Ground state of a quantum graph with one independent loop and five Dirichlet ends

The wires are AB, AD, BC, BF, CF, DE, EG, EH, HI, AO, CO, DO, FO, HO of length 1. On each, the Hamiltonian is −d²/dx². At an end marked O, ψ = 0. At the vertices A to I, ψ is continuous and its outgoing slopes add up to zero. Bound the lowest level λ₁.

Bounds are rounded outwards (lower ones down, upper ones up), and the tabulated energies are rounded up. Gaps come from the printed bounds.

The total length is 14, and cutting EG or HI would isolate a part from O, so rearrangement onto an interval with one free end gives λ₁ ≥ π²/784 ≥ 0.0125.

The torsion function w solves −w″ = 1. Its vertex values, named after the vertices, obey Σ(own − neighbour's)/ℓ = Σℓ/2, summed over a vertex's wires, of lengths ℓ:

6A − 2B − 2D = 3
−2A + 6B − 2C − 2F = 3
−2B + 6C − 2F = 3
−2A + 6D − 2E = 3
−2D + 6E − 2G − 2H = 3
−2B − 2C + 6F = 3
−2E + 2G = 1
−2E + 6H − 2I = 3
−2H + 2I = 1

So (A, B, C, D, E, F, G, H, I) = (252, 300, 237, 282, 420, 237, 478, 326, 384)/116.

wire | ℓ | w, with x from the first end | maximum | ∫w | ∫w²
AB | 1 | 63/29 + 53x/58 − x²/2 | 2.590 at x = 53/58 | 2.463 | 6.080
AD | 1 | 63/29 + 22x/29 − x²/2 | 2.460 at x = 22/29 | 2.385 | 5.695
BC | 1 | 75/29 − 5x/116 − x²/2 | 75/29 at B | 2.398 | 5.776
BF | 1 | 75/29 − 5x/116 − x²/2 | 75/29 at B | 2.398 | 5.776
CF | 1 | 237/116 + x/2 − x²/2 | 2.168 at x = 1/2 | 2.126 | 4.523
DE | 1 | 141/58 + 49x/29 − x²/2 | 105/29 at E | 3.109 | 9.786
EG | 1 | 105/29 + x − x²/2 | 4.121 at G | 3.954 | 15.657
EH | 1 | 105/29 − 9x/29 − x²/2 | 105/29 at E | 3.299 | 10.939
HI | 1 | 163/58 + x − x²/2 | 96/29 at I | 3.144 | 9.905
AO | 1 | 63/29 − 97x/58 − x²/2 | 63/29 at A | 1.170 | 1.762
CO | 1 | 237/116 − 179x/116 − x²/2 | 2.043 at C | 1.105 | 1.570
DO | 1 | 141/58 − 56x/29 − x²/2 | 2.431 at D | 1.299 | 2.181
FO | 1 | 237/116 − 179x/116 − x²/2 | 2.043 at F | 1.105 | 1.570
HO | 1 | 163/58 − 67x/29 − x²/2 | 2.810 at H | 1.489 | 2.875

For a positive function, the least value of −w″/w is a lower bound (Barta), so λ₁ ≥ 1/max w ≥ 0.2426. As a trial state, w gives λ₁ ≤ ∫w/∫w² ≈ 31.44/84.10, at most 0.3739.

A bound on λ₂ comes from the trace of the Green function. Between vertices it is the inverse R of the conductance matrix, and 232R has the lower triangle

A: 112
B: 56 144
C: 28 72 123
D: 48 24 12 120
E: 32 16 8 80 208
F: 28 72 65 12 8 123
G: 32 16 8 80 208 8 440
H: 16 8 4 40 104 4 104 168
I: 16 8 4 40 104 4 104 168 400

Setting ψ = 0 at all vertices lowers no level, and reduces Σ1/λₙ by T = Σℓ(Rᵤᵤ + Rᵤᵥ + Rᵥᵥ)/3 = (312 + 280 + 339 + 339 + 311 + 408 + 856 + 480 + 736 + 112 + 123 + 120 + 123 + 168)/696 = 1569/232. It leaves the lowest levels π² and π². So 1/λ₁ ≤ T + 1/π², or λ₁ ≥ 0.1456, and 1/λ₂ ≤ T + 2/π² − 1/0.3739, or λ₂ ≥ 0.233. That fails to clear 0.3739.

Grounding one more vertex (ψ = 0 there) gives a lowest level of at most λ₂. The new torsion function peaks at 7/2 for A, 23/6 for B, 3.988 for C, 5/2 for D, 2.312 for E, 3.988 for F, 2.437 for G, 2.453 for H and 3.260 for I. With E grounded it has A = 21/13, B = 30/13, C = 99/52, D = 27/26, F = 99/52, G = 1/2, H = 1, I = 3/2 and peaks on BC and on BF, so Barta gives λ₂ ≥ 0.432.

With more digits, the energy of w is 31.443/84.097 ≈ 0.37389, and its variance is 14/84.097 − 0.37389² ≈ 0.02668. Temple's bound is 0.37389 − 0.02668/(0.432 − 0.37389), which leaves nothing. Each further step solves −v″ = w and replaces w by v. The table gives its energy and variance, and Temple's bound both with λ₂ ≥ 0.432 and with λ₂ ≥ 0.567, which an exact count of levels proves.

step | upper | variance | lower, with 0.432 | with 0.567 | smaller gap/upper | time so far
1 | 0.3739 | 0.02668 | no bound | 0.2357 | 37% | <1 ms
2 | 0.3544 | 0.00242 | 0.3232 | 0.3430 | 3.2% | 2 ms
3 | 0.34761 | 0.00090 | 0.3369 | 0.3435 | 1.2% | 4 ms
4 | 0.3451 | 0.00034 | 0.3411 | 0.3435 | 0.46% | 6 ms

With the bound on λ₂ at 1.64 times the last energy, this converges slowly. On a wire of length ℓ, a solution of energy k² is fixed by its end values, which allows an exact count. The number of levels below k² is Σ⌊kℓ/π⌋ plus the number of negative Gaussian pivots of the vertex matrix with diagonal Σ cot kℓ and off-diagonals −1/sin kℓ.

Here every kℓ is below π, so only the pivots count.

k | pivots, A to I | count
0.5861 | 4.52, 3.80, 3.66, 3.62, 3.62, 1.59, 0.589, 2.17, 0.00011 | 0
0.5862 | 4.52, 3.79, 3.66, 3.62, 3.62, 1.59, 0.588, 2.17, −0.00091 | 1

The count alone gives 0.34351 ≤ λ₁ ≤ 0.34364.